A parabolic quantum dot with Dresselhaus coupling in a magnetic field

An electron in the continuum plane has H = ½π² + ½r² + 0.75(σ_xπ_x − σ_yπ_y) − 0.1σ_z, with π = p + 0.75(−y, x) for a field B = 1.5, Pauli matrices σ and ħ = m = e = 1. Enclose E, the lowest level with J = L_z − σ_z/2 = −3/2.

Bounds, including intermediate ones, are rounded outwards (lower ones down, upper ones up). Relative gaps and percentages come from the printed numbers.

The Fock–Darwin frequencies are Ω = √(1 + 0.5625) = 1.25 and Ω ± B/2 = 2 and 0.5. With n₊ and n₋ circular quanta, L_z = n₊ − n₋ and the energy is 1.25 + 2n₊ + ½n₋ − 0.1σ_z. The coupling raises n₊ while turning ↓ to ↑, with the squared element (0.75·2)²(n₊ + 1)/1.25 = 1.8(n₊ + 1), and raises n₋ while turning ↑ to ↓, with 0.1125(n₋ + 1). The sector is a chain with energies aᵢ and bonds bᵢ from i to i + 1:
i | n₊, n₋, spin | aᵢ | bᵢ²
0 | 0, 1, ↑ | 1.65 | 0.225
1 | 0, 2, ↓ | 2.35 | 1.8
2 | 1, 2, ↑ | 4.15 | 0.3375
3 | 1, 3, ↓ | 4.85 | 3.6
4 | 2, 3, ↑ | 6.65 | 0.45
5 | 2, 4, ↓ | 7.35 | 5.4
6 | 3, 4, ↑ | 9.15 | 0.5625
7 | 3, 5, ↓ | 9.85 | 7.2

Read as a gauge field, the coupling costs 0.5625, and the diamagnetic inequality gives H ≥ 1 − 0.5625 − 0.1 = 0.3375. Completing a square on each mode instead leaves 1.25 + 0.1 − 0.9 for ↓ and 1.25 − 0.1 − 0.225 for ↑, so H ≥ 0.45.

Cutting the chain gives upper bounds. For lower bounds, Cauchy–Schwarz trades each bond b of the tail for shifts −w and −b²/w of its two sites. If the tail then stays above ε, there are at most as many levels below ε as negative pivots dᵢ = aᵢ − ε − bᵢ²/dᵢ₊₁.

Keep 3 sites, with w alternating between 0.12 and 0.72 from b₂ on. Site 3 becomes 4.85 − 0.72 − 0.3375/0.12 ≥ 1.317, and site 4 becomes 6.65 − 0.12 − 3.6/0.72 ≥ 1.530. Every two sites these rise by 1.6 and 0. At ε = 1.205:
  d₂ = 2.945 − 0.12 ≈ 2.825
  d₁ = 1.145 − 1.8/2.825 ≈ 0.5078
  d₀ = 0.445 − 0.225/0.5078 ≈ 0.0019
With no negative pivots, E ≥ 1.205. The plain cut at ε = 1.217 has
  d₂ = 2.933
  d₁ = 1.133 − 1.8/2.933 ≈ 0.51929
  d₀ = 0.433 − 0.225/0.51929 ≈ −0.00028
With one negative pivot, E ≤ 1.217.

Keep 6 sites, with w alternating between 0.72 and 0.071 from b₅ on. Site 6 becomes 9.15 − 0.071 − 5.4/0.72 ≥ 1.5790000, and site 7 becomes 9.85 − 0.72 − 0.5625/0.071 ≥ 1.2074647. Every two sites these rise by 0 and 0.92. At ε = 1.2065485:
  d₅ = 6.1434515 − 0.72 ≈ 5.42345
  d₄ = 5.4434515 − 0.45/5.42345 ≈ 5.3604785
  d₃ = 3.6434515 − 3.6/5.3604785 ≈ 2.97186966
  d₂ = 2.9434515 − 0.3375/2.97186966 ≈ 2.829886627
  d₁ = 1.1434515 − 1.8/2.829886627 ≈ 0.507383616
  d₀ = 0.4434515 − 0.225/0.507383616 ≈ 0.000000050
With no negative pivots, E ≥ 1.2065485. The plain cut at ε = 1.2065530 has
  d₅ = 6.143447
  d₄ = 5.443447 − 0.45/6.143 ≈ 5.3702
  d₃ = 3.643447 − 3.6/5.3702 ≈ 2.97308
  d₂ = 2.943447 − 0.3375/2.97308 ≈ 2.8299284
  d₁ = 1.143447 − 1.8/2.8299284 ≈ 0.5073885
  d₀ = 0.443447 − 0.225/0.5073885 ≈ −0.00000018
With one negative pivot, E ≤ 1.2065530.

In exact arithmetic, with gaps relative to the oscillator energy 1.25:
sites | first w | lower | upper | relative gap | seconds
1 | 0.49 | 1.15 | 1.66 | 0.41 | 0.03
2 | 0.72 | 1.16 | 1.42 | 0.21 | 0.04
3 | 0.12 | 1.205 | 1.217 | 0.0096 | 0.04
4 | 0.72 | 1.2063 | 1.2086 | 0.0018 | 0.04
5 | 0.083 | 1.206548 | 1.206586 | 3.0e-5 | 0.04
6 | 0.72 | 1.2065485 | 1.2065530 | 3.6e-6 | 0.05
8 | 0.72 | 1.2065487583 | 1.2065487619 | 2.9e-9 | 0.04

The eigenstate's weights on sites 0 to 5 are about 0.4810, 0.4204, 0.0945, 0.0036, 4.5e-4 and 6.8e-6 (uncertified). They give ⟨σ_z⟩ ≈ 0.152. Second-order perturbation theory from site 0 gives 1.65 − 0.225/0.7 ≈ 1.329, which is above the best upper bound by 9.8% of 1.25.

The lowest level at six values of J:
J | without the coupling | lower | upper
3/2 | 3.35 | 2.13811 | 2.13812
1/2 | 1.35 | 0.62438 | 0.62439
−1/2 | 1.15 | 0.83493 | 0.83494
−3/2 | 1.65 | 1.20654 | 1.20655
−5/2 | 2.15 | 1.60704 | 1.60705
−7/2 | 2.65 | 2.02260 | 2.02261
Of these, J = 1/2 is the lowest. Any other J has n₊ ≥ 2 or n₋ ≥ 4, so its quanta carry at least 2. Completing squares with a share 0.65 of that energy absorbs the coupling, and leaves at least 1.25 + 0.35·2 + min(0.1 − 0.9/0.65, −0.1 − 0.225/0.65) ≥ 0.665, so J = 1/2 is the ground state.